Ground-state bootstrap of three coupled Kerr oscillators with one-photon driving

Bosonic modes a, b and c have, with no cut-off on the number of quanta,
  H = a†²a² − 2a†a + 2b†²b² − 2b†b − 0.25(b† + b) + 2c†²c² − c†c − 2(a†b† + ab) − 0.5b†c†bc.
Bound its lowest eigenvalue E₀ on both sides.

Bounds, including derived ones, are rounded outwards (lower ones down, upper ones up). Widths and growth factors come from the printed numbers.

H conserves c†c. Means are taken in a ground state, averaged over all phase rotations that fix H and complex conjugation, so they are real. The equations of motion are
  [a, H] = 2a†a² − 2a − 2b†
  [b, H] = 4b†b² − 0.5c†bc − 2a† − 2b − 0.25
  [c, H] = −0.5b†bc + 4c†c² − c
Stationarity, ⟨[O, H]⟩ = 0, gives
  O = a: 2⟨a†a²⟩ − 2⟨a⟩ − 2⟨b⟩ = 0
  O = b: 4⟨b†b²⟩ − 0.5⟨c†bc⟩ − 2⟨a⟩ − 2⟨b⟩ − 0.25 = 0
  O = a²: 4⟨a†a³⟩ − 2⟨a²⟩ − 4⟨b†a⟩ = 0
  O = a†b: −2⟨a†b†a²⟩ + 4⟨b†²ab⟩ − 0.5⟨b†c†ac⟩ − 2⟨a²⟩ + 2⟨b²⟩ − 0.25⟨a⟩ = 0
  O = ab: 2⟨a†a²b⟩ + 4⟨b†ab²⟩ − 0.5⟨c†abc⟩ − 2⟨a†a⟩ − 4⟨ab⟩ − 2⟨b†b⟩ − 0.25⟨a⟩ − 2 = 0
No operator lowers the ground energy, so ⟨O†[H, O]⟩ ≥ 0:
  O = a: −2⟨a†²a²⟩ + 2⟨a†a⟩ + 2⟨ab⟩ ≥ 0
  O = a†: 2⟨a†²a²⟩ + 2⟨a†a⟩ − 2⟨ab⟩ − 2 ≥ 0
  O = b: −4⟨b†²b²⟩ + 0.5⟨b†c†bc⟩ + 2⟨ab⟩ + 2⟨b†b⟩ + 0.25⟨b⟩ ≥ 0
  O = b†: 4⟨b†²b²⟩ − 0.5⟨b†c†bc⟩ − 2⟨ab⟩ + 6⟨b†b⟩ − 0.5⟨c†c⟩ − 0.25⟨b⟩ − 2 ≥ 0
  O = a†a: 2⟨ab⟩ ≥ 0
  O = a†b: 2⟨a†²b†a²b⟩ − 4⟨a†b†²ab²⟩ + 0.5⟨a†b†c†abc⟩ + 2⟨a†a²b⟩ + 4⟨a†b†ab⟩ − 2⟨b†ab²⟩ − 4⟨b†²b²⟩ + 0.5⟨b†c†bc⟩ + 0.25⟨a†ab⟩ + 4⟨ab⟩ + 0.25⟨b⟩ ≥ 0

By themselves, squares O†O with O above degree 2 add nothing, since their leading terms can't cancel. They count in the rows that impose both ⟨O†O⟩ ≥ 0 and ⟨O†[H, O]⟩ ≥ 0. The table has the least and greatest ⟨H⟩ that the constraints allow, for all O up to a degree, from exactly checked semidefinite duals. The width between them is relative to 4.42, the best upper bound's gain over the best coherent state, whose energy is about −6.627.

constraints | free moments | lower | upper | width | seconds
squares only | 47 | −11.18 | none | — | 0.09
both, degree 2 | 74 | −11.17 | −4.37 | 1.5 | 0.3
both, degree 3 | 214 | −11.108 | −9.64 | 0.33 | 7

A trial state with 18 oscillator states a mode gives E₀ ≤ −11.047. With constraints left out at degree 3, each bound's distance from the opposite end of the best interval, [−11.108, −11.047], grows by the factor in brackets:

restriction | lower | upper
O above degree 2 only annihilates | −11.17 (×2.0) | −4.44 (×4.5)
O above degree 2 has at most one creation operator | −11.141 (×1.5) | −5.81 (×3.6)
no O above degree 2 mixes modes | −11.16 (×1.9) | −6.23 (×3.3)
⟨O†[H, O]⟩ ≥ 0 only to degree 2, stationarity kept | −11.120 (×1.2) | −6.72 (×3.0)
⟨O†O⟩ only to degree 2 | −11.16 (×1.9) | −9.07 (×1.4)

With ⟨H⟩ at most the trial state's energy, the constraints bound other means, beside uncertified values.

mean of | certified at degree 3 | an optimum with squares only
a†a | [2.10, 2.28] | 2.20
b†b | [1.563, 1.648] | 1.63
c†c | [0.97, 1.14] | 1.00
a†²a² | [2.94, 3.54] | 3.19
a† + a | [1.39, 2.04] | 1.71
a†² + a² | [0.54, 0.86] | 0.55
a†b + b†a | [0.56, 0.87] | 0.59
a†b† + ab | [3.74, 3.89] | 3.83
a†b†ab | [3.89, 4.12] | 4.05

The best coherent state, rounded to a = 1.3, b = 1.1 and c = −0.6, gives E₀ ≤ −6.604. On the Fock states |1, 1, 1⟩, |2, 1, 1⟩, |2, 2, 1⟩, |3, 2, 1⟩, |3, 3, 1⟩,
  H = [−5.5, 0, −4, 0, 0; 0, −5.5, −0.25√2, −2√6, 0; −4, −0.25√2, −4, 0, −6; 0, −2√6, 0, −2, −0.25√3; 0, 0, −6, −0.25√3, 3.5],
and the vector (0.85, 0.27, 1, 0.18, 0.44) gives E₀ ≤ −10.17. The ratio ⟨a†²a²⟩/⟨a†a⟩² is in [0.56, 0.81], so the number distribution is narrower than Poisson's. The covariance of a†a and b†b is positive, in [0.13, 0.84].